Free energy of a sixteen-vertex model on the square lattice

Each edge of the infinite square lattice is empty (0) or carries a bond (1). A vertex has Boltzmann weight 1 with no bond; 3 with one bond or two bonds in line; 2 with four bonds; and is otherwise forbidden. Bound κ = lim Z^(1/N), where Z sums these weights on a rectangle of N vertices, with the outgoing edges free. The free energy per vertex is −kT ln κ.

Bounds are rounded outwards (lower ones down, upper ones up), and the gaps between them come from the printed numbers.

Let λₙ and μₙ be the growth factors of Z per row on an open strip and on a cylinder, with rows of n vertices. Building Z column by column instead uses a matrix S that is symmetric, because the weights are mirror symmetric. Rayleigh's principle for S, with half of a strip as trial vector, gives κ^(n−m) ≥ λₙ/λₘ for even m < n, and tr Sⁿ gives κⁿ ≤ μₙ for even n (Calkin–Wilf).

Each growth factor is the top eigenvalue of a transfer matrix T, in which a row stands for the n edges that lead to the next. Rows equivalent under spatial symmetry form one class. Entry (i, j) sums the weights of all rows of class j that can follow one of class i. Rows that are forbidden, or that nothing can follow, are left out.

With no vertices a row is one free edge, so λ₀ = 2.
Strip of 1, on 0, 1: T = [10 3; 3 5], so λ₁ = (15 + √61)/2 ≈ 11.405.
Strip of 2, on 00, 01, 11: T = [52 24 9; 12 33 9; 9 18 13] has the characteristic factor x³ − 98x² + 2290x − 11355, so λ₂ ≈ 65.837.
Cylinder of 2, joined both ways round, on 00, 01, 11: T = [28 6 9; 3 18 9; 9 18 13] has the characteristic factor x³ − 59x² + 841x − 1296, so μ₂ ≈ 37.489.
Strip of 3, on 000, 001, 010, 011, 101, 111: T = [268 132 48 72 9 27; 66 135 36 63 27 27; 48 72 120 72 27 27; 36 63 36 87 27 27; 9 54 27 54 57 27; 27 54 27 54 27 35] maps (57, 26, 25, 18, 12, 14) to (21690, 10008, 9606, 6858, 4626, 5404), so 21690/57 ≤ λ₃ ≤ 5404/14. Numerically, λ₃ ≈ 382.21.
Cylinder of 3, on 000, 001, 011, 111: T = [136 90 27 27; 30 84 45 27; 9 45 75 27; 27 81 81 35] maps (34, 17, 12, 19) to (6991, 3501, 2484, 3932), so 6991/34 ≤ μ₃ ≤ 2484/12. Numerically, μ₃ ≈ 206.10.
Strip of 4, on 0000, 0001, 0010, 0011, 0101, 0110, 0111, 1001, 1011, 1111: T = [1384 672 528 396 72 144 216 90 54 81; 336 738 234 225 135 108 189 162 108 81; 264 234 768 306 252 144 216 27 108 81; 198 225 306 399 135 108 189 27 144 81; 36 135 252 135 369 108 189 81 162 81; 144 216 288 216 216 288 216 81 162 81; 108 189 216 189 189 108 237 81 162 81; 90 324 54 54 162 81 162 306 162 81; 27 108 108 144 162 81 162 81 222 81; 81 162 162 162 162 81 162 81 162 97] maps (46, 21, 21, 15, 10, 14, 11, 10, 7, 9) to (101923, 47289, 46443, 33192, 21762, 31689, 24990, 22347, 15567, 20313), so 21762/10 ≤ λ₄ ≤ 24990/11. Numerically, λ₄ ≈ 2225.1.
Cylinder of 4, on 0000, 0001, 0011, 0101, 0111, 1111: T = [712 552 360 18 108 81; 138 507 234 90 162 81; 90 234 297 54 216 81; 9 180 108 234 216 81; 27 162 216 108 294 81; 81 324 324 162 324 97] maps (25, 12, 9, 6, 7, 11) to (29419, 14205, 10458, 7164, 8160, 13136), so 10458/9 ≤ μ₄ ≤ 13136/11. Numerically, μ₄ ≈ 1177.1.

Each eigenvalue lies between a Rayleigh quotient and the largest ratio (Tv)ᵢ/vᵢ of a positive vector (Collatz–Wielandt), and what follows uses those enclosures unrounded, or the exact values. The table skips some odd n, takes the best m, and gives the least gap so far in ln κ over the estimated entropy, Δ ≈ 0.759 per vertex.
n | m | κ ≥ | κ ≤ | gap/Δ | time
1 | 0 | 5.7025 | – | – | <0.01 s
2 | 0 | 5.7374 | 6.1229 | 8.6% | <0.01 s
3 | 2 | 5.8054 | – | 7.0% | <0.01 s
4 | 2 | 5.8135 | 5.8574 | 0.99% | <0.01 s
5 | 4 | 5.8295 | – | 0.63% | <0.01 s
6 | 4 | 5.8314 | 5.8391 | 0.17% | <0.01 s
8 | 6 | 5.8354 | 5.8370 | 0.036% | <0.01 s
10 | 8 | 5.83640 | 5.83672 | 0.0072% | 0.01 s
12 | 10 | 5.836611 | 5.836678 | 0.0015% | 0.03 s
14 | 12 | 5.836656 | 5.836671 | 0.00034% | 0.1 s
16 | 14 | 5.8366665 | 5.8366698 | 7.4×10⁻⁵% | 0.5 s

Altogether 1.76415982 ≤ ln κ ≤ 1.76416040. With all weights raised to the powers 1 ∓ 0.002, μ₁₆ gives κ ≤ 5.8249483 and κ ≤ 5.8484172. As ln κ is convex in that power, chords to κ ≥ 5.8366665 bound its slope, the mean log weight per vertex: 1.00485 ≤ ⟨ln w⟩ ≤ 1.00562. So the entropy has 0.75853 ≤ ln κ − ⟨ln w⟩ ≤ 0.75932.